Raising a lower bound a few operators at a time: 6 electrons in 6 orbitals of the molecule [F][GeH2][F] with its Ge–H5 bond stretched to 2.50 Å

The molecule F₂GeH₂ (SMILES [F][GeH2][F], with its heavy atoms numbered from the left), with its Ge–H5 bond stretched from 1.49 to 2.50 Å. Bond lengths in Å: Ge–H4 1.49. We keep 6 electrons in 6 atom-centred combinations of RHF/def2-SVP orbitals, and freeze the other 46. They are 1 = sp(F1), 2 = sp(Ge→H4), 3 = s(H4), 4 = sp(Ge→H5), 5 = s(H5), 6 = p(Ge).

Let a_p and b_p remove an up and a down electron from orbital p, and E_pq = a_p†a_q + b_p†b_q. Then H = Σ h_pq E_pq + ½ Σ (pq|rs) (E_pq E_rs − δ_qr E_ps) is defined by these rounded integrals, with h_pq = h_qp and (pq|rs) = (qp|rs) = (rs|pq). Any others are set to zero. That can drop small repulsion integrals. With that and the rounding, this H is only a model of the active space. Energies are in millihartree.
h11 = −2893, h22 = −1768, h33 = −1745, h44 = −1707, h55 = −1430, h66 = −1445, h12 = 21, h13 = −28, h14 = 24, h15 = −27, h16 = −18, h23 = −322, h24 = −146, h25 = 10, h26 = −83, h34 = 26, h35 = −17, h36 = 23, h45 = −72, h46 = −74, h56 = 24
(11|11) = 1012, (11|22) = 245, (11|33) = 193, (11|44) = 235, (11|55) = 156, (11|66) = 291, (22|22) = 496, (22|33) = 405, (22|44) = 335, (22|55) = 187, (22|66) = 356, (33|33) = 781, (33|44) = 243, (33|55) = 151, (33|66) = 275, (44|44) = 458, (44|55) = 279, (44|66) = 332, (55|55) = 625, (55|66) = 198, (66|66) = 351
(12|12) = 3, (14|14) = 3, (16|16) = 10, (23|23) = 13, (24|24) = 24, (26|26) = 50, (34|34) = 6, (36|36) = 4, (45|45) = 7, (46|46) = 39, (56|56) = 2
(11|12) = 12, (11|13) = 2, (11|14) = 9, (11|15) = −4, (11|16) = 43, (11|23) = −11, (11|24) = −11, (11|25) = 4, (11|26) = 43, (11|34) = 6, (11|36) = −12, (11|45) = −15, (11|46) = 38, (11|56) = −12, (22|12) = −8, (22|16) = −18, (22|23) = 26, (22|24) = 20, (22|25) = 3, (22|34) = −11, (22|45) = −10, (33|12) = −5, (33|13) = −4, (33|16) = −12, (33|23) = 15, (33|24) = 6, (33|25) = 5, (33|34) = −33, (33|35) = −5, (33|45) = −7, (44|14) = −7, (44|15) = 2, (44|16) = −16, (44|23) = −4, (44|24) = 20, (44|25) = −4, (44|34) = 15, (44|45) = 3, (55|14) = −2, (55|15) = −2, (55|16) = −6, (55|23) = −4, (55|24) = 3, (55|25) = −6, (55|34) = 11, (55|45) = −4, (66|12) = −4, (66|14) = −4, (66|16) = −15, (66|23) = 2, (66|24) = 16, (66|45) = −8
(12|16) = 3, (12|26) = −5, (12|46) = −2, (14|15) = −2, (14|16) = 3, (14|26) = −2, (14|46) = −4, (16|24) = −3, (23|34) = −3, (24|25) = −3, (24|34) = −3, (26|46) = 24, (26|56) = −2, (36|46) = −2, (46|56) = −2

E₀ is the lowest energy of this finite-basis H for 6 electrons with total spin 0. ⟨H⟩ is linear in the moments γ_pq = ⟨E_pq⟩ and Γ(pq|rs) = ⟨E_pq E_rs⟩ − δ_qr γ_ps, the spin-free one- and two-electron reduced density matrices (RDMs). As H is real, we can take the state to be real, with γ_pq = γ_qp and Γ(pq|rs) = Γ(rs|pq) = Γ(qp|sr). Minimizing ⟨H⟩ over all values of the moments that meet a chosen set of necessary conditions is a semidefinite program, and gives a lower bound (the variational 2-RDM method, or bootstrap).

Our operators are the excitations E_pq, the triplet excitations M_pq = √6 b_p†a_q, the singlet pairs S_pq = b_q a_p + b_p a_q, the triplet pairs T_pq = √6 a_q a_p, the hole pairs S† and T†, and c_p = √2 a_p and c†. The square roots only clear fractions. Averaging a state over all directions of its spin leaves γ and Γ unchanged, so we always do so, for trial states too. Then γ and Γ determine the averages of our operators' products. Normal ordering gives
⟨E_pq†E_rs⟩ = δ_pr γ_qs + Γ(qp|rs)
⟨S_pq†S_rs⟩ = Γ(pr|qs) + Γ(ps|qr)
⟨T_pq†T_rs⟩ = Γ(pr|qs) − Γ(ps|qr)
For holes, add 2δ_pq w_rs + 2δ_rs w_pq − δ_ps w_rq − δ_rq w_ps to each Γ(pq|rs), where w = δ − γ.

The N-representability conditions that we impose are:
- Sum rules, two for the number of electrons and one for the total spin: Σ γ_pp = 6, Σ_r Γ(pq|rr) = 5γ_pq and Σ_r Γ(pr|rq) = −γ_pq.
- Box bounds: 0 ≤ γ_pp ≤ 2, 0 ≤ Γ(pp|qq) ≤ 4, and any other γ is within ±1 and Γ within ±2.
- ⟨A†A⟩ ≥ 0 for each single operator A above.
- The square O†O has ⟨O†O⟩ ≥ 0 for every real combination O of the operators in a chosen basis, so that their moment matrix ⟨A†B⟩ is positive semidefinite. It has a block for each type of operator, and the constant 1 counts as type E. Complete blocks give the P (S, T), Q (S†, T†) and G (E, M) conditions.

This H is small enough to diagonalize, so we do that first. To make a trial state, we take the main kets of the exact lowest state, and optimize and round their amplitudes. This trial state, which we don't normalize, gives an upper bound. In its kets, pq creates the singlet pair a_p†b_q† + a_q†b_p†, and pp creates a_p†b_p†.
ψ = 50|11 23 45⟩ + 47|11 33 45⟩ + 40|11 22 45⟩ + 32|11 23 55⟩ + 27|11 23 44⟩ + 27|11 33 55⟩ + 26|11 22 55⟩ + 26|11 33 44⟩ + 20|11 22 44⟩ − 12|11 22 35⟩ − 12|11 35 44⟩ + 9|11 25 33⟩ − 7|11 25 44⟩ + 7|11 34 55⟩ − 4|11 22 34⟩ − 4|11 24 35⟩ + 4|11 24 55⟩ + 3|11 24 33⟩ + 2|11 35 66⟩ − 2|12 33 45⟩ − 2|12 33 55⟩ + 2|13 22 45⟩ + 2|13 22 55⟩ − 2|14 22 55⟩ − 2|14 23 55⟩ − 2|14 33 55⟩ + 2|15 22 44⟩ + 2|15 23 44⟩ + 2|15 33 44⟩ − |11 45 66⟩ − |12 33 44⟩ + |16 22 45⟩ + |16 23 45⟩ + |16 33 45⟩
Its energy is U ≈ −8885.796, and its correlation energy, counted from the determinant of its most occupied natural orbitals, is 47. The orbitals hold 1.99, 0.94, 1.06, 0.96, 1.04 and 0.00 electrons, each rounded separately. By the gap we mean U minus the lower bound, and by a gain or loss a rise or fall of the lower bound. We also solve with complete blocks beforehand, and use that bound and E₀ to judge our progress and decide when to stop.

We start from 21 operators, and add 43 by a quick search that, after each solve, takes the candidate with the highest estimated gain per operator. That gives this basis:
Block E: 1, E14, E16, E22, E23, E24, E32, E33, E42, E43, E44, E52, E54, E55
Block M: all but M21, M24, M31, M34, M35, M36, M41, M42, M43, M51, M52, M53, M54 and M55
Block S: S22, S23, S33, S35, S66
Block S†: S11†, S22†, S23†, S24†, S33†, S34†, S44†, S45†, S55†
Block T: T23, T26, T36, T46
Block T†: T23†
Block c: all but c1 and c6
Block c†: all but c6†
The bound is then −8935.4.

At each step we look for single operators or small groups that would rule out the current minimizer, and shortlist them, mainly by cheap estimates that use ψ. We try each candidate by solving again, and keep the one that raises the bound most per operator. Those that we show or work through are picked afterwards: the winner, and a sample that favours large gains and violations. Choices are made before rounding, and ties or very near ties are broken arbitrarily. Gains, losses and computed bounds follow from the rounded gaps, so a very small gain or loss shows as zero. Moments, matrix entries, weights and other diagnostics are each rounded from unrounded values, so they can disagree in the last digits, or show as zero when small. Numbers are computed in floating point unless they are called proved. Proved bounds are rounded outwards, and the windows between them come from the printed numbers, as do percentages. By the minimizer we mean the optimal moments, taken near their analytic centre if they aren't unique.

In tables, O combines the new operators, and perhaps some already in the basis, so that its square has a negative average at the minimizer.

Steps 1 to 16, showing only what we keep:
step | gap | add | O | ⟨O†O⟩ | in ψ | gain
1 | 49.6 | E34 | E34 + 0.9 E24 − 0.7 E14 − 0.3 E33 | −0.38 | 0.066 | 14.7
2 | 34.9 | S44 | S66 + 0.7 S44 + 0.3 S22 | −0.34 | 0.29 | 6.4
3 | 28.48 | E12 | E12 + 0.5 E44 − 0.3 E33 | −0.22 | 0.14 | 4.75
4 | 23.73 | E45 | E12 + 0.7 E44 − 0.5 E45 − 0.4 E42 | −0.13 | 0.12 | 4.11
5 | 19.62 | M42 | M46 − 0.6 M42 | −1.1 | 0.53 | 3.38
6 | 16.24 | M24 | M26 + 0.5 M24 − 0.4 M25 | −0.33 | 0.12 | 1.95
7 | 14.29 | M36 | M36 + M56 | −1.4 | <0.01 | 2.58
8 | 11.71 | M52, M53 | M13 + 0.7 M53 − 0.6 M52 | −0.49 | 0.037 | 2.70
9 | 9.01 | M54 | M54 + 0.9 M16 + 0.8 M46 + 0.6 M44 | −0.42 | 0.050 | 0.90
10 | 8.11 | E53 | E52 − 0.9 E53 + 0.8 E24 + 0.8 E34 − 0.3 E54 | −0.13 | 0.042 | 0.79
11 | 7.32 | E13 | E13 − 0.3 E55 + 0.26 E54 | −0.052 | 0.027 | 0.88
12 | 6.44 | S66† | S11† + 0.03 S66† | −0.0034 | 0.0036 | 0.46
13 | 5.98 | M41 | M11 − 0.9 M56 + 0.6 M66 + 0.4 M46 − 0.1 M41 | −0.015 | 0.017 | 0.41
14 | 5.57 | S24 | S66 − 0.6 S22 + 0.5 S33 + 0.4 S24 | −0.018 | 0.013 | 0.41
15 | 5.16 | S13 | S33 − 0.9 S23 + 0.14 S24 − 0.07 S13 | −0.0038 | 0.0023 | 0.21
16 | 4.95 | M43 | M36 + 0.9 M56 + 0.8 M42 − 0.7 M43 − 0.2 M44 | −0.068 | 0.044 | 0.24

The dual solution is a certificate: it writes ⟨H⟩ as the bound plus nonnegative terms, such as weighted squares. A term's slack is its value in ψ, so the slacks add up to the gap and show where the bound, or ψ, falls short. In a tight certificate, an operator's square can therefore have a large weight only if the operator nearly annihilates ψ. A certificate's split into squares isn't unique, so squares that we quote in different places can come from different splits. If a square averages to −v at the minimizer, forcing it up to zero should raise the bound by about kv²/2, where k is its stiffness. A new operator often gains more than that, since it allows other squares too. One extra solve gives the stiffness of every square: 1/k = gᵀ(∇²Φ)⁻¹g, where g is the gradient of that average with respect to the independent moments, and Φ = −μ Σ log det is the interior-point solver's barrier, summed over the blocks and scalar inequalities, at the central path's point with μ = gap/200.

Step 17. The gap is 4.71. We try 31 candidates, and show 10.
Terms with most slack, taking at most one from each block: the square of S66 − 0.17 S23 + 0.13 S22 + 0.12 S33 + … with weight 132 has 0.9; the square of M14 + 0.88 M12 + 0.57 M33 + 0.49 M22 + … with weight 33 has 0.5.
(a) The minimizer has Γ(13|46) = 0.032 (−0.001 in ψ; coefficient 0 in ⟨H⟩) and Γ(13|35) = −0.043 (−0.032 in ψ; coefficient 0 in ⟨H⟩). For A = E13, B = E53, C = E22 and D = E64,
⟨A†A⟩ = γ33 + Γ(13|31) = 0.00566
⟨A†B⟩ = Γ(13|35) = −0.0434, ⟨B†B⟩ = γ33 + Γ(35|53) = 0.63
⟨A†C⟩ = Γ(13|22) = 0.0635, ⟨B†C⟩ = Γ(22|35) = −0.14, ⟨C†C⟩ = γ22 + Γ(22|22) = 1.31
⟨A†D⟩ = Γ(13|46) = 0.0318, ⟨B†D⟩ = Γ(35|64) = 0.08, ⟨C†D⟩ = Γ(22|46) = 0.02, ⟨D†D⟩ = γ44 + Γ(46|64) = 0.96
So O = A + 0.06B − 0.04C − 0.04D has ⟨O†O⟩ = −0.00092, against 0.0026 in ψ.
Adding E64 would give the enlarged matrix the lowest eigenvalue −0.0057, whose eigenvector's square has stiffness 390, which suggests a gain of 0.01. It gains 0.05.
(b) The minimizer has Γ(46|46) = −0.024 (−0.004 in ψ; coefficient 39 in ⟨H⟩, counting every term with this moment), Γ(44|44) = 0.240, Γ(44|45) = 0.396, Γ(44|55) = 0.76, Γ(45|54) = 0.69, Γ(46|56) = 0.002 and Γ(66|66) = 0.006. For O = S66 + 0.6 S44 − 0.3 S45,
⟨O†O⟩ = 2Γ(66|66) + 0.72Γ(44|44) + 0.09[Γ(44|55) + Γ(45|54)] + 2.4Γ(46|46) − 1.2Γ(46|56) − 0.72Γ(44|45) = 0.012 + 0.173 + 0.131 − 0.058 − 0.002 − 0.285 = −0.029, against 0.013 in ψ.
Adding S45 would give eigenvalue −0.034 and stiffness 440, so we expect 0.25. It gains 0.25.
Gains from other candidates: E15 → 0.11; M34 → 0.23; M35 → 0.10; S55 → 0.03; S16† → 0.16; T25, T35 and T45 → 0.01; T25 and T45 → 0.01; T45 → 0.00.
We keep S45, which takes a singlet pair from sp(Ge→H5) and s(H5).
A wider check afterwards shows that we missed E25, which would have gained 0.38.

Step 18. The gap is 4.46. We try 29 candidates, and show 8.
Slack in each block or other part of the certificate, leaving out any that rounds to zero: E 0.99, M 1.89, S 0.99, S† 0.58, T 0.01.
The off-diagonal moments that lower the minimizer's energy most, relative to ψ, are γ24 = 0.210 (0.205 in ψ; coefficient −292 in ⟨H⟩), Γ(26|46) = −0.031 (−0.010 in ψ; coefficient 48 in ⟨H⟩) and Γ(26|26) = −0.028 (−0.010 in ψ; coefficient 50 in ⟨H⟩).
The minimizer has Γ(56|56) = −0.016 (0.000 in ψ; coefficient 2 in ⟨H⟩) and Γ(26|46) = −0.031 (−0.010 in ψ; coefficient 48 in ⟨H⟩). For A = S66, B = S55, C = S45 and D = S24,
⟨A†A⟩ = 2Γ(66|66) = 0.010
⟨A†B⟩ = 2Γ(56|56) = −0.0313, ⟨B†B⟩ = 2Γ(55|55) = 0.554
⟨A†C⟩ = 2Γ(46|56) = −0.040, ⟨B†C⟩ = 2Γ(45|55) = 0.890, ⟨C†C⟩ = Γ(44|55) + Γ(45|54) = 1.454
⟨A†D⟩ = 2Γ(26|46) = −0.062, ⟨B†D⟩ = 2Γ(25|45) = −0.019, ⟨C†D⟩ = Γ(24|45) + Γ(25|44) = 0.060, ⟨D†D⟩ = Γ(22|44) + Γ(24|42) = 0.50
So O = A + 0.9B − 0.5C + 0.2D has ⟨O†O⟩ = −0.019, against 0.013 in ψ.
Adding S55 would give eigenvalue −0.014 and stiffness 77, so we expect 0.01. It gains 0.03.
Other candidates:
add | lowest eigenvector of the enlarged matrix | eigenvalue −v | eigenvector's square in ψ | k | kv²/2 | gain
E15 | 0.7 E15 − 0.4 E12 − 0.3 E13 + 0.2 E16 + … | −0.013 | 0.0016 | 380 | 0.03 | 0.07
M34 | 0.6 M56 + 0.5 M34 + 0.4 M24 + 0.4 M46 + … | −0.14 | 0.018 | 0.77 | 0.01 | 0.17
S34 | 0.6 S66 − 0.5 S34 + 0.4 S24 + 0.3 S23 + … | −0.0053 | 0.0035 | 980 | 0.01 | 0.05
S16† | 0.7 S11† + 0.5 S16† − 0.3 S23† − 0.2 S22† + … | −0.0043 | 0.0017 | 7100 | 0.07 | 0.15
S26†, S36† | 0.5 S36† − 0.5 S45† + 0.4 S26† − 0.4 S44† + … | −0.088 | 0.019 | 1.9 | 0.01 | 0.07
T34 | 0.7 T23 + 0.6 T46 − 0.3 T26 + 0.2 T34 + … | −0.012 | 0.0045 | 75 | 0.01 | 0.00
T25†, T45† | 0.8 T45† − 0.5 T23† + 0.2 T25† | −0.0056 | 0.0033 | 560 | 0.01 | 0.01
We keep M34, which moves an electron from sp(Ge→H5) to s(H4) and flips its spin. The operator M34 + 0.9 M24 puts an electron into the bonding combination of s(H4) and sp(Ge→H4), φ3 + 0.9φ2 (where φ_p is orbital p), which already holds 1.96 electrons. So its square averages to only 0.13 in ψ, against 1.4 for M34 alone. The new certificate has M34 in the square of M32 + 0.8 M66 − 0.56 M33 − 0.43 M34 − 0.24 M24 + …, with weight 11, and its cross terms with M34 supply −4.7 of the coefficient −8 of Γ(23|44) in ⟨H⟩.

Step 19. The gap is 4.29. We try 30 candidates, and show 10.
The minimizer has Γ(24|35) = 0.001 (−0.020 in ψ; coefficient 0 in ⟨H⟩) and γ44 = 0.966 (0.962 in ψ). For A = T45†, B = T23† and C = T25†,
⟨A†A⟩ = 6 − 3γ44 − 3γ55 + Γ(44|55) − Γ(45|54) = 0.0693
⟨A†B⟩ = Γ(24|35) − Γ(25|34) = −0.0346, ⟨B†B⟩ = 6 − 3γ22 − 3γ33 + Γ(22|33) − Γ(23|32) = 0.063
⟨A†C⟩ = −3γ24 + Γ(24|55) − Γ(25|54) = −0.320, ⟨B†C⟩ = −3γ35 + Γ(22|35) − Γ(23|52) = 0.255, ⟨C†C⟩ = 6 − 3γ22 − 3γ55 + Γ(22|55) − Γ(25|52) = 1.601
So O = A − 0.6B + 0.3C has ⟨O†O⟩ = −0.0062, against 0.0048 in ψ.
Adding T25† and T45† would give eigenvalue −0.0045 and stiffness 1000, so we expect 0.01. They gain 0.01.
Other candidates:
add | eigenvector | −v | in ψ | k | kv²/2 | gain
E15 | 0.7 E15 − 0.4 E13 − 0.4 E12 + 0.3 E16 + … | −0.013 | 0.0013 | 470 | 0.04 | 0.07
E41 | 0.6 E55 + 0.4 E16 + 0.03 E41 − 0.4 + … | −0.0010 | 0.0020 | 76000 | 0.04 | 0.19
M21 | 0.5 M56 − 0.4 M11 + 0.4 M36 + 0.06 M21 + … | −0.0084 | 0.0057 | 84 | <0.01 | 0.18
M31 | 0.5 M56 − 0.4 M11 + 0.4 M36 − 0.06 M31 + … | −0.0073 | 0.0036 | 390 | 0.01 | 0.21
M35 | 0.6 M35 + 0.5 M46 + 0.4 M25 − 0.4 M16 + … | −0.12 | 0.021 | 0.66 | <0.01 | 0.12
S14 | 0.8 S66 − 0.5 S44 + 0.3 S45 − 0.04 S14 + … | −0.0016 | 0.0042 | 12000 | 0.02 | 0.03
S16† | 0.8 S11† + 0.5 S16† − 0.1 S22† − 0.1 S23† + … | −0.0038 | 0.0019 | 11000 | 0.08 | 0.15
T12 | 0.7 T36 + 0.5 T26 + 0.4 T46 + 0.03 T12 + … | −0.0027 | 0.0014 | 2200 | 0.01 | 0.01
T45 | 0.8 T36 − 0.6 T45 + 0.1 T26 − 0.1 T23 + … | −0.082 | 0.023 | 1.5 | 0.01 | 0.00
We keep M31, which moves an electron from sp(F1) to s(H4) and flips its spin.

Step 20. The gap is 4.08. We try 31 candidates, and show 10.
The minimizer has γ16 = 0.037 (0.030 in ψ; coefficient −36 in ⟨H⟩). For A = S11†, B = S16† and C = S66†,
⟨A†A⟩ = 4 − 4γ11 + 2Γ(11|11) = 0.0013
⟨A†B⟩ = −2γ16 + 2Γ(11|16) = −0.0039, ⟨B†B⟩ = 2 − γ11 − γ66 + Γ(11|66) + Γ(16|61) = 0.007
⟨A†C⟩ = 2Γ(16|16) = −0.068, ⟨B†C⟩ = −2γ16 + 2Γ(16|66) = −0.07, ⟨C†C⟩ = 4 − 4γ66 + 2Γ(66|66) = 3.99
So O = A + 0.6B + 0.03C has ⟨O†O⟩ = −0.0039, against 0.0035 in ψ.
Adding S16† would give eigenvalue −0.0035 and stiffness 12000, so we expect 0.07. It gains 0.16.
Other candidates:
add | eigenvector | −v | in ψ | k | kv²/2 | gain
E35 | 0.7 E16 + 0.5 E13 − 0.3 E35 + 0.2 E34 + … | −0.014 | 0.012 | 16 | <0.01 | 0.20
E46 | 0.7 E46 + 0.4 E55 − 0.3 E33 − 0.3 E22 + … | −0.0058 | 0.0013 | 450 | 0.01 | 0.06
E56 | 0.7 E56 − 0.4 E34 − 0.3 E24 − 0.3 E22 + … | −0.026 | 0.0059 | 5.5 | <0.01 | 0.00
M35 | 0.6 M35 − 0.5 M16 + 0.4 M13 + 0.3 M25 + … | −0.11 | 0.023 | 1.3 | 0.01 | 0.16
S15, S36, S55 | 0.7 S55 + 0.5 S66 + 0.4 S36 − 0.3 S45 + … | −0.028 | 0.0029 | 13 | 0.01 | 0.18
S34 | 0.7 S66 − 0.5 S34 + 0.4 S24 − 0.2 S33 + … | −0.0061 | 0.0035 | 1000 | 0.02 | 0.06
S15† | 0.7 S15† − 0.6 S33† − 0.3 S23† + 0.2 S22† + … | −0.047 | 0.0012 | 0.24 | <0.01 | 0.03
S46† | 0.7 S11† − 0.5 S23† − 0.4 S33† + 0.05 S46† + … | −0.0030 | 0.0034 | 2700 | 0.01 | 0.07
T35†, T45† | 0.8 T45† − 0.6 T23† − 0.3 T35† | −0.0085 | 0.0050 | 1200 | 0.04 | 0.03
We keep E35, which moves an electron from s(H5) to s(H4).
A wider check afterwards shows that we missed E25, which would have gained 0.32.

Step 21. The gap is 3.88. We try 29 candidates, and show 10.
The minimizer has Γ(36|56) = −0.015 (−0.004 in ψ; coefficient 0 in ⟨H⟩) and Γ(46|46) = −0.019 (−0.004 in ψ; coefficient 39 in ⟨H⟩). For A = S66, B = S25, C = S35 and D = S44,
⟨A†A⟩ = 2Γ(66|66) = 0.0091
⟨A†B⟩ = 2Γ(26|56) = −0.0278, ⟨B†B⟩ = Γ(22|55) + Γ(25|52) = 0.4534
⟨A†C⟩ = 2Γ(36|56) = −0.0299, ⟨B†C⟩ = Γ(23|55) + Γ(25|53) = 0.4868, ⟨C†C⟩ = Γ(33|55) + Γ(35|53) = 0.6372
⟨A†D⟩ = 2Γ(46|46) = −0.0376, ⟨B†D⟩ = 2Γ(24|54) = 0.1900, ⟨C†D⟩ = 2Γ(34|54) = 0.0022, ⟨D†D⟩ = 2Γ(44|44) = 0.482
So O = A − 0.8B + 0.63C + 0.4D has ⟨O†O⟩ = −0.0052, against 0.015 in ψ.
Adding S25 would give eigenvalue −0.0076 and stiffness 780, so we expect 0.02. It gains 0.03.
Other candidates:
add | eigenvector | −v | in ψ | k | kv²/2 | gain
E25 | 0.5 E25 + 0.4 E13 + 0.4 E35 − 0.3 E24 + … | −0.0091 | 0.0026 | 370 | 0.02 | 0.21
E36 | 0.7 E36 − 0.5 E55 + 0.4 E44 + 0.3 E54 + … | −0.0060 | 0.0017 | 75 | <0.01 | 0.01
M35 | 0.5 M35 − 0.5 M56 + 0.4 M25 + 0.3 M26 + … | −0.054 | 0.011 | 4.3 | 0.01 | 0.19
S11 | S66 + 0.1 S33 + 0.1 S44 + 0.018 S11 + … | −0.0012 | 0.0059 | 56000 | 0.04 | 0.10
S36, S55 | 0.6 S36 + 0.6 S55 − 0.3 S45 + 0.3 S66 + … | −0.040 | 0.0036 | 5.9 | <0.01 | 0.04
S16† | 0.8 S11† + 0.5 S16† − 0.2 S22† − 0.1 S23† + … | −0.0038 | 0.0020 | 13000 | 0.09 | 0.18
S46† | 0.8 S11† − 0.5 S23† − 0.3 S33† + 0.05 S46† + … | −0.0026 | 0.0029 | 3900 | 0.01 | 0.08
T12†, T13†, T15† | 0.7 T15† + 0.5 T12† + 0.5 T13† − 0.2 T23† | −0.016 | 0.0019 | 200 | 0.03 | 0.04
T12†, T14† | 0.9 T14† + 0.4 T12† + 0.07 T23† | −0.0032 | 0.0011 | 3200 | 0.02 | 0.01
We keep E25, which moves an electron from s(H5) to sp(Ge→H4). The operator E25 + 1.1 E35 puts an electron into the bonding combination of sp(Ge→H4) and s(H4), φ2 + 1.1φ3, which already holds 1.96 electrons. So its square averages to only 0.11 in ψ, against 0.52 for E25 alone.

Step 22. The gap is 3.67. We try 30 candidates, and show 13.
(a) The minimizer has Γ(12|51) = 0.006 (−0.001 in ψ; coefficient 0 in ⟨H⟩) and γ55 = 1.034 (1.041 in ψ). For A = E15, B = E12 and C = E33,
⟨A†A⟩ = γ55 + Γ(15|51) = 0.004
⟨A†B⟩ = γ25 + Γ(12|51) = 0.0062, ⟨B†B⟩ = γ22 + Γ(12|21) = 0.005
⟨A†C⟩ = Γ(15|33) = 0.066, ⟨B†C⟩ = Γ(12|33) = −0.062, ⟨C†C⟩ = γ33 + Γ(33|33) = 1.52
So O = A − 0.9B − 0.1C has ⟨O†O⟩ = −0.012, against 0.0056 in ψ.
Adding E15 would give eigenvalue −0.013 and stiffness 530, so we expect 0.04. It gains 0.05.
(b) The minimizer has Γ(26|65) = −0.008 (0.000 in ψ; coefficient −4 in ⟨H⟩) and Γ(25|66) = 0.0025 (0.0000 in ψ; coefficient 0 in ⟨H⟩). For A = T26 and B = T56,
⟨A†A⟩ = Γ(22|66) − Γ(26|62) = 0.006
⟨A†B⟩ = Γ(25|66) − Γ(26|65) = 0.0106, ⟨B†B⟩ = Γ(55|66) − Γ(56|65) = 0.006
So O = A − B has ⟨O†O⟩ = −0.0092, against 0.0030 in ψ.
Adding T56 would give eigenvalue −0.011 and stiffness 200, so we expect 0.01. It gains 0.01.
(c) The minimizer has γ16 = 0.037 (0.030 in ψ; coefficient −36 in ⟨H⟩). For A = S11†, B = S16† and C = S66†,
⟨A†A⟩ = 4 − 4γ11 + 2Γ(11|11) = 0.0015
⟨A†B⟩ = −2γ16 + 2Γ(11|16) = −0.0038, ⟨B†B⟩ = 2 − γ11 − γ66 + Γ(11|66) + Γ(16|61) = 0.007
⟨A†C⟩ = 2Γ(16|16) = −0.072, ⟨B†C⟩ = −2γ16 + 2Γ(16|66) = −0.07, ⟨C†C⟩ = 4 − 4γ66 + 2Γ(66|66) = 3.99
So O = A + 0.6B + 0.03C has ⟨O†O⟩ = −0.0038, against 0.0035 in ψ.
Adding S16† would give eigenvalue −0.0036 and stiffness 12000, so we expect 0.08. It gains 0.15.
Gains from other candidates: E61 → 0.05; M35 → 0.09; S11 → 0.10; S36 and S55 → 0.03; S46 → 0.00; S55 → 0.03; S26† and S36† → 0.05; S26†, S36† and S46† → 0.13; S46† → 0.07; T45 → 0.00.
We keep S16†, which puts a singlet pair into sp(F1) and p(Ge). Since S16† puts an electron into the nearly full sp(F1), it nearly annihilates ψ, and its square averages to only 0.0057 there. The new certificate has S16† in the square of S11† + 0.38 S16† − 0.1 S22† − 0.06 S24† + …, with weight 83, and its cross terms with S16† supply −3.8 of the coefficient −4 of Γ(14|62) in ⟨H⟩.

Step 23. The gap is 3.52. We try 31 candidates, and show 7.
Terms with most slack: the square of S66 − 0.1 S23 + 0.09 S22 + 0.08 S24 + … with weight 149 has 0.7; the square of S11† + 0.91 S23† + 0.75 S33† + 0.38 S22† + … with weight 39 has 0.36; the square of M12 + 0.94 M14 + 0.39 M33 − 0.21 M11 + … with weight 47 has 0.35.
add | eigenvector | −v | in ψ | k | kv²/2 | gain
E31 | 0.6 E33 − 0.2 E44 − 0.018 E31 − 0.6 + … | −0.00027 | 0.00035 | 910000 | 0.03 | 0.09
E41 | 0.6 E55 + 0.3 E16 + 0.03 E41 − 0.4 + … | −0.00073 | 0.0010 | 110000 | 0.03 | 0.11
M35 | 0.6 M35 + 0.5 M46 + 0.4 M26 + 0.4 M25 + … | −0.086 | 0.019 | 1.4 | 0.01 | 0.08
M51 | 0.6 M11 − 0.4 M16 + 0.3 M26 + 0.07 M51 + … | −0.0029 | 0.0050 | 2700 | 0.01 | 0.07
S11 | S66 + 0.1 S44 + 0.09 S33 + 0.018 S11 + … | −0.0012 | 0.0059 | 58000 | 0.04 | 0.10
S26† | 0.8 S11† − 0.4 S33† + 0.3 S22† + 0.04 S26† + … | −0.0011 | 0.0027 | 16000 | 0.01 | 0.02
S26†, S46† | 0.6 S11† − 0.6 S16† − 0.3 S33† − 0.2 S23† + … | −0.0036 | 0.0026 | 7100 | 0.05 | 0.09
We keep E41, which moves an electron from sp(F1) to sp(Ge→H5).

Step 24. The gap is 3.41. We try 33 candidates, and show 9.
add | eigenvector | −v | in ψ | k | kv²/2 | gain
E21 | 0.6 E16 + 0.4 E33 + 0.023 E21 − 0.5 + … | −0.00045 | 0.0017 | 65000 | 0.01 | 0.08
S11 | S66 + 0.1 S44 + 0.09 S33 + 0.018 S11 + … | −0.0012 | 0.0058 | 61000 | 0.04 | 0.09
E31 | 0.6 E33 − 0.3 E44 − 0.018 E31 − 0.6 + … | −0.00028 | 0.00036 | 1000000 | 0.04 | 0.09
E61 | 0.6 E16 + 0.3 E55 − 0.3 E14 + 0.03 E61 + … | −0.0012 | 0.0035 | 14000 | 0.01 | 0.05
M21 | 0.9 M16 − 0.3 M21 − 0.3 M31 − 0.2 M56 + … | −0.017 | 0.015 | 3.6 | <0.01 | 0.08
M35 | 0.6 M35 + 0.6 M46 + 0.4 M25 + 0.3 M26 + … | −0.13 | 0.021 | 0.90 | 0.01 | 0.08
S14† | 0.6 S14† − 0.6 S11† − 0.3 S33† − 0.3 S23† + … | −0.0014 | 0.0033 | 19000 | 0.02 | 0.06
T45 | 0.8 T36 − 0.6 T45 − 0.1 T23 + 0.06 T26 + … | −0.10 | 0.023 | 1.1 | 0.01 | 0.00
T26†, T36†, T45† | 0.8 T45† − 0.4 T36† − 0.4 T26† + 0.3 T23† | −0.018 | 0.062 | 2.1 | <0.01 | 0.00
We keep S11, which takes a singlet pair from sp(F1). The new certificate has S11 in the square of S66 − 0.14 S23 + 0.12 S33 + 0.009 S11 + …, with weight 152, and its cross terms with S11 supply 5.2 of the coefficient 10 of Γ(16|16) in ⟨H⟩.

Step 25. The gap is 3.32. We try 39 candidates, and show 7.
Off the diagonal, the energy is lowered most by γ24 = 0.210 (0.205 in ψ; coefficient −292 in ⟨H⟩), Γ(26|46) = −0.028 (−0.010 in ψ; coefficient 48 in ⟨H⟩) and Γ(26|26) = −0.027 (−0.010 in ψ; coefficient 50 in ⟨H⟩).
add | eigenvector | −v | in ψ | k | kv²/2 | gain
E26 | 0.7 E26 + 0.4 E35 + 0.4 E25 + 0.2 E55 + … | −0.017 | 0.0043 | 130 | 0.02 | 0.03
E46 | 0.7 E46 + 0.5 E35 + 0.4 E25 − 0.1 E34 + … | −0.032 | 0.0050 | 16 | 0.01 | 0.04
M35 | 0.6 M35 + 0.5 M46 + 0.4 M25 + 0.3 M56 + … | −0.15 | 0.022 | 0.82 | 0.01 | 0.09
S55 | 0.7 S66 + 0.6 S55 − 0.3 S45 − 0.1 S23 + … | −0.025 | 0.0053 | 76 | 0.02 | 0.03
S26†, S36† | 0.7 S55† − 0.4 S36† + 0.4 S45† − 0.4 S26† + … | −0.046 | 0.014 | 3.1 | <0.01 | 0.04
T25 | 0.8 T36 + 0.5 T46 − 0.3 T23 − 0.09 T25 + … | −0.0070 | 0.0068 | 210 | 0.01 | 0.00
T45 | 0.8 T36 − 0.6 T45 − 0.1 T23 + 0.06 T26 + … | −0.11 | 0.024 | 1.1 | 0.01 | 0.01
We keep M35, which moves an electron from s(H5) to s(H4) and flips its spin.

Step 26. The gap is 3.23. We try 37 candidates, and show 7.
add | eigenvector | −v | in ψ | k | kv²/2 | gain
E31 | 0.5 E33 + 0.3 E22 − 0.016 E31 − 0.7 + … | −0.00023 | 0.00039 | 1000000 | 0.03 | 0.07
M21 | 0.9 M16 − 0.2 M21 − 0.2 M31 + 0.1 M23 + … | −0.0093 | 0.012 | 10 | <0.01 | 0.04
S55 | 0.7 S66 + 0.6 S55 − 0.3 S45 + 0.09 S24 + … | −0.029 | 0.0052 | 70 | 0.03 | 0.03
S14† | 0.7 S14† − 0.4 S11† − 0.3 S22† − 0.3 S23† + … | −0.0018 | 0.0036 | 11000 | 0.02 | 0.05
S26†, S36†, S46† | 0.8 S11† + 0.4 S26† + 0.4 S36† + 0.1 S46† + … | −0.010 | 0.0060 | 150 | 0.01 | 0.06
T13, T34, T56 | 0.5 T36 + 0.5 T23 + 0.5 T56 + 0.4 T26 + … | −0.0087 | 0.0020 | 220 | 0.01 | 0.02
T12†, T25†, T45† | 0.7 T12† − 0.7 T45† − 0.2 T25† + 0.2 T23† | −0.0044 | 0.0015 | 250 | <0.01 | 0.01
We keep E31, which moves an electron from sp(F1) to s(H4).

Step 27. The gap is 3.16. We try 37 candidates, and show 7.
Slack by part: E 0.61, M 1.27, S 0.85, S† 0.43.
add | eigenvector | −v | in ψ | k | kv²/2 | gain
E64 | 0.8 E16 − 0.4 E12 − 0.3 E14 − 0.03 E64 + … | −0.0010 | 0.0026 | 26000 | 0.01 | 0.03
M21 | 0.9 M16 − 0.2 M21 − 0.2 M31 − 0.1 M56 + … | −0.0084 | 0.010 | 2.9 | <0.01 | 0.04
M51 | 0.5 M16 − 0.5 M11 + 0.4 M56 − 0.07 M51 + … | −0.0039 | 0.0042 | 720 | 0.01 | 0.05
S14 | 0.8 S66 − 0.4 S44 + 0.2 S45 − 0.05 S14 + … | −0.0023 | 0.0043 | 10000 | 0.03 | 0.03
S34 | 0.7 S66 − 0.5 S34 + 0.4 S24 − 0.3 S33 + … | −0.0039 | 0.0028 | 1300 | 0.01 | 0.05
S15† | 0.6 S15† − 0.5 S11† − 0.3 S16† − 0.3 S23† + … | −0.0012 | 0.0025 | 9700 | 0.01 | 0.02
S26†, S36†, S46† | 0.8 S11† + 0.4 S26† + 0.4 S36† + 0.1 S46† + … | −0.010 | 0.0058 | 160 | 0.01 | 0.05
We keep M51, which moves an electron from sp(F1) to s(H5) and flips its spin. To see why M11 and M51 go together, note that M11|14 23 55⟩ = M51|11 23 45⟩. These kets have amplitudes −2 and 50 in ψ, so they cancel in M11 + 0.04 M51. Its square averages to 0.0079 in ψ, against 0.015 for M11 alone.

With 28 operators added, the bound is −8888.91 and the gap is 3.11. We stop here to keep the program small.

To judge what completing one block would gain, we can add up kv²/2 over the negative eigenvectors that it would have at the last minimizer:
block | lowest eigenvalue | Σ kv²/2 | gain
E | −0.0078 | 0.04 | 0.36
M | −0.0080 | 0.01 | 0.04
S | −0.033 | 0.08 | 0.31
S† | −0.010 | 0.05 | 0.20
T | −0.012 | 0.01 | 0.13
T† | −0.0065 | 0.05 | 0.16
Completing every block, which gives all of P, Q and G, would leave a gap of 2.315. Adding the T1 and T2 conditions as well, ⟨O†O + OO†⟩ ≥ 0 for every cubic O, would leave 1.473.

To see which of the first 18 choices still matter, we take each out of the final basis in turn:
operators | gain when added | loss if removed now
E34 | 14.7 | 0.09
S44 | 6.4 | 1.28
E12 | 4.75 | 0.07
E45 | 4.11 | 0.61
M42 | 3.38 | 0.44
M24 | 1.95 | 0.28
M36 | 2.58 | 0.04
M52, M53 | 2.70 | 0.40
M54 | 0.90 | 0.28
E53 | 0.79 | 0.07
E13 | 0.88 | 0.02
S66† | 0.46 | 0.33
M41 | 0.41 | 0.09
S24 | 0.41 | 0.38
S13 | 0.21 | 0.05
M43 | 0.24 | 0.16
S45 | 0.25 | 0.07
M34 | 0.17 | 0.12

A cheaper search takes the candidate with the highest score per operator at each step, without trying the others. Let −v be the lowest eigenvalue that the candidate's block would have at the minimizer, and s the average in ψ of that eigenvector's square. To offset the factors √6, we divide the violations in blocks M, T and T† by 3 before comparing them. From the same start, each score picks up to 13 operators, and stops sooner if it finds no candidate that fits. These are its picks, and the gap after each:
By the violation v: S35† → 46.3; E53 → 42.7; S56† → 42.6; E36 → 42.2; E46 → 40.3; S44 → 32.1; E13 → 28.47; E15 → 27.10; E25 → 19.23; S24 → 16.08; S45 → 14.87; S25† → 13.40; S14† → 13.28.
By the relative violation v/(v + s): T16 → 48.7; M54 → 44.9; T56 → 44.4; S13† → 41.3; S14† → 40.4; M36 → 37.0; S15† → 36.1; E34 → 24.74; S16† → 24.04; E25 → 21.50; E46 → 21.45; E35 → 19.95; E53 → 17.96.
By their product v²/(v + s): S35† → 46.3; E53 → 42.7; S56 → 42.6; E36 → 42.1; E12 → 38.0; E26 → 37.8; E15 → 36.7; S44 → 28.38; E56 → 28.29; E25 → 20.65; E13 → 16.88; E46 → 15.73; S25† → 14.29.
By the estimate kv²/2, capped at gap × v/(v + s): S24 → 43.0; S44 → 33.6; S34 → 28.61; T12† → 26.62; M36 → 23.89; T34† → 22.42; S66† → 21.44; S16† → 20.17; T13† → 19.48; S45 → 18.27; S55 → 16.08; S35† → 15.54; E45 → 13.81.
The search above left 5.98 after 13 operators.

The sum-of-squares certificate for the conditions that we chose, rounded to rational numbers and verified in exact arithmetic, proves E₀ ≥ −8888.91. These are some of its main squares:
weight | operator | slack
235 | E33 − 0.41 E32 + 0.35 E23 − 0.66 + … | 0.15
181 | E55 − 0.31 E54 − 0.31 E22 − 0.69 + … | 0.20
79 | M33 + 0.56 M22 − 0.37 M32 + 0.25 M42 + … | 0.22
62 | S23† + 0.84 S33† + 0.39 S22† + 0.07 S44† + … | 0.22
58 | S33 − 0.9 S23 + 0.18 S24 − 0.04 S13 + … | 0.09
50 | E22 − 0.59 E44 + 0.5 E42 + 0.45 E32 + … | 0.08
The operator E33 − 1.1 E32 takes an electron from the antibonding combination of s(H4) and sp(Ge→H4), φ3 − 1.1φ2, which holds only 0.04 electrons. So its square averages to only 0.079 in ψ, against 1.5 for E33 alone.

With the trial state, we have proved −8888.91 ≤ E₀ ≤ −8885.79, a window of 3.12, or 6.6% of ψ's correlation energy. Our earlier diagonalization gave E₀ ≈ −8887.27, so the lower bound is off by 1.64 and the upper by 1.48.